Casimir bounds for spins 1/2 on a polyhedron of 2 triangles, 4 quadrilaterals and 4 pentagons

All 13 sites have spin s = 1/2. H = Σ J Sᵢ·Sⱼ over 21 bonds:
J = 2 on 1–2, 1–4, 2–7, 3–4, 3–8, 5–6, 6–7, 6–8, 6–13, 7–8, 7–10, 8–9, 9–12, 10–11, 11–12
J = 1 on 1–5, 2–3, 4–5, 9–10, 11–13, 12–13
Bound E₀, the lowest of its 8192 energies, by splitting H into solvable pieces.

Bounds are rounded outwards (lower ones down, upper ones up). Gaps, the slack and its shares come from the printed numbers.

If H is a sum of pieces, E₀ is at least the sum of their lowest eigenvalues. S(A) sums the spins on the sites A, so S(A)² = Σ s(s+1) + 2Σ Sᵢ·Sⱼ. Two such spins of sizes a and b, coupled to c (written a ⊗ b → c), have S(A)·S(B) = [c(c+1) − a(a+1) − b(b+1)]/2. Images are under the 4 symmetries generated by (1 4)(2 3)(7 8)(9 10)(11 12) and (1 11)(2 10)(3 9)(4 12)(5 13).

Minimizing each bond, E₀ ≥ −15×2×(1/2)×(1/2 + 1) − 6×(1/2)×(1/2 + 1) = −27. That would need S₆·S(5,7,8,13) = −4×0.75 = −3, below its minimum −1.5.

A star is a site with some of its neighbours. A linear program shares the couplings among stars:
  S₇·S(2,6,8,10) ≥ −(1/2)×(2 + 1) = −1.5; likewise S₈·S(3,6,7,9)
  S₁·S(2,4,5) ≥ −(1/2)×(3/2 + 1) = −1.25; likewise S₄·S(1,3,5), S₁₁·S(10,12,13) and S₁₂·S(9,11,13)
  0.5 S₂·S(1,3,7) ≥ −0.5×(1/2)×(3/2 + 1) = −0.625; likewise S₃·S(2,4,8), S₉·S(8,10,12) and S₁₀·S(7,9,11)
  S₆·S(5,7,13) ≥ −(1/2)×(3/2 + 1) = −1.25; likewise S₆·S(5,8,13)
  0.5 S₂·S(1,7) ≥ −0.5×(1/2)×(1 + 1) = −0.5; likewise S₃·S(4,8), S₉·S(8,12) and S₁₀·S(7,11)
Pairs in several pieces get their full J: 1 + 2×0.5 = 2 on 1–2, 2–7; 2×1 = 2 on 1–4, 5–6, 6–7, 7–8; 2×0.5 = 1 on 2–3 (and pairs equivalent by symmetry). So E₀ ≥ −2×1.5 − 4×1.25 − 4×0.625 − 2×1.25 − 4×0.5 = −15. No weights do better: ⟨Sᵢ·Sⱼ⟩ = −0.75 on 1–2, 3–4, 7–8, 9–12, 10–11; −0.25 on 1–4, 1–5, 2–3, 2–7, 3–8, 4–5, 6–7, 6–8, 7–10, 8–9, 9–10, 11–12, 11–13, 12–13; −0.5 on 5–6, 6–13 obeys all such inequalities at this energy. But it makes S(6,7,8)² = 2.25 + 2×(−2×0.25 − 0.75) = −0.25, below its minimum 0.75.

Adding triangles:
  0.5 S₂·S(1,3,7) ≥ −0.5×(1/2)×(3/2 + 1) = −0.625; likewise S₃·S(2,4,8), S₉·S(8,10,12) and S₁₀·S(7,9,11)
  S₆·S(5,7,13) ≥ −(1/2)×(3/2 + 1) = −1.25; likewise S₆·S(5,8,13)
  0.5 S₇·S(2,8,10) ≥ −0.5×(1/2)×(3/2 + 1) = −0.625; likewise S₈·S(3,7,9)
  0.5 S₁·S(2,4) ≥ −0.5×(1/2)×(1 + 1) = −0.5; likewise S₄·S(1,3), S₁₁·S(10,12) and S₁₂·S(9,11)
  0.5 S(1,4,5)² ≥ 0.5×(1/2)×(3/2) = 0.375; likewise S(11,12,13)²
  S₂·S(1,7) ≥ −(1/2)×(1 + 1) = −1; likewise S₃·S(4,8), S₉·S(8,12) and S₁₀·S(7,11)
  0.5 S(6,7,8)² ≥ 0.5×(1/2)×(3/2) = 0.375
Pairs in several pieces get their full J: 1 + 2×0.5 = 2 on 1–2, 1–4, 2–7, 7–8; 2×0.5 = 1 on 2–3; 2×1 = 2 on 5–6, 6–7 (and pairs equivalent by symmetry). Subtract the squares' s(s+1) terms, 4.5×0.75 = 3.375. So E₀ ≥ −4×0.625 − 2×1.25 − 2×0.625 − 4×0.5 + 2×0.375 − 4×1 + 0.375 − 3.375 = −14.5. Bicliques such as S(1,3)·S(2,4) gain nothing.

Any state's mean energy bounds E₀ from above. A collinear state with 2, 4, 6, 8, 10, 12 down frustrates 1–5, 6–8, 11–13 and gives −14×0.5 − 4×0.25 + 2×0.25 + 0.5 = −7. In a coupled state Sᵢ acts as gᵢS(A) (projection theorem), with g = 1 at first. Joining A to B adds the energy K times the product S(A)·S(B), where K = Σ J gᵢgⱼ over the bonds between them:
  Align S(1,3) to 1: g = 1/2.
  Align S(5,13) to 1: g = 1/2.
  Align S(10,12) to 1: g = 1/2.
  S(10,12) with S₁₁, 1 ⊗ 1/2 → 1/2: product (0.75 − 2 − 0.75)/2 = −1, K = 2×2×(1/2) = 2, energy −2; g scales by (2 − 1)/0.75 = 4/3 and −1/3.
  S(5,13) with S₆, 1 ⊗ 1/2 → 1/2: product (0.75 − 2 − 0.75)/2 = −1, K = 2×2×(1/2) = 2, energy −2.
  S₈ with S(10,11,12), 1/2 ⊗ 1/2 → 1: product (2 − 0.75 − 0.75)/2 = 0.25, K = 0, energy 0; g scales by 1/2 and 1/2.
  S(1,3) with S₄, 1 ⊗ 1/2 → 1/2: product (0.75 − 2 − 0.75)/2 = −1, K = 2×2×(1/2) = 2, energy −2; g scales by (2 − 1)/0.75 = 4/3 and −1/3.
  S(8,10,11,12) with S₉, 1 ⊗ 1/2 → 1/2: product (0.75 − 2 − 0.75)/2 = −1, K = 2×(1/2) + 1×(1/3) + 2×(1/3) = 2, energy −2; g scales by (2 − 1)/0.75 = 4/3 and −1/3.
  S(1,3,4) with S₇, 1/2 ⊗ 1/2 → 1: product (2 − 0.75 − 0.75)/2 = 0.25, K = 0, energy 0; g scales by 1/2 and 1/2.
  S(1,3,4,7) with S(8…12), 1 ⊗ 1/2 → 1/2: product (0.75 − 2 − 0.75)/2 = −1, K = 2×(1/3)×(2/3) + 2×(1/2)×(2/3) + 2×(4/9)×(1/2) = 14/9, energy −14/9; g scales by (2 − 1)/0.75 = 4/3 and −1/3.
  S(1,3,4,7…12) with S₂, 1/2 ⊗ 1/2 → 0: product (0 − 0.75 − 0.75)/2 = −0.75, K = 2×(4/9) + 1×(4/9) + 2×(2/3) = 8/3, energy −2.
So E₀ ≤ −5×2 − 14/9 = −104/9, with S = 1/2 carried by S(5,6,13).

method | certified E₀ | relative gap to −12.305
21 bonds | ≥ −27.000 | 119%
+ 73 stars | ≥ −15.000 | 22%
+ 3 triangles | ≥ −14.500 | 18%
+ 4 bicliques | ≥ −14.500 | 18%
+ mixtures of S(A)², S(B)², S(A)·S(B) on pairs, ≤ 6 connected sites, stars or bicliques (0.1 s) | ≥ −13.680 | 11%
SDP, ⟨O†O⟩ ≥ 0 for O linear in the spins (25 moments, <0.1 s) | ≥ −21.631 | 76%
SDP, O quadratic (595 moments, 0.4 s) | ≥ −12.443 | 1.1%
collinear | ≤ −7.000 | 43%
coupled | ≤ −11.555 | 6.1%
diagonalization (blocks ≤ 572, 0.1 s) | −12.306 to −12.305 | 0

Uncertified ⟨Sᵢ·Sⱼ⟩, averaged over images, in the ground state (coupled state in brackets): −0.472 (−0.417) on 1–2, −0.468 (−0.500) on 1–4, −0.037 (0.000) on 1–5, −0.318 (−0.333) on 2–3, −0.364 (−0.361) on 2–7, −0.484 (−0.500) on 5–6, −0.066 (0.000) on 6–7, −0.379 (−0.333) on 7–8. The last split's slack, −12.305 + 14.5 = 2.195, divides among its pieces by how far their means in that state (from unrounded correlations) exceed their minima:
piece | mean | minimum | share with images
S₂·S(1,7) | −0.836 | −1 | 30%
S₆·S(5,7,13) | −1.035 | −1.25 | 20%
0.5 S(1,4,5)² | 0.583 | 0.375 | 19%
0.5 S(6,7,8)² | 0.61 | 0.375 | 11%
0.5 S₂·S(1,3,7) | −0.577 | −0.625 | 9%
0.5 S₇·S(2,8,10) | −0.554 | −0.625 | 6%
0.5 S₁·S(2,4) | −0.470 | −0.5 | 5%

Diagonalization finds S = 1/2 for the ground state. It puts other total spins, led by 3/2, above −11.078, so at least 1.227 higher.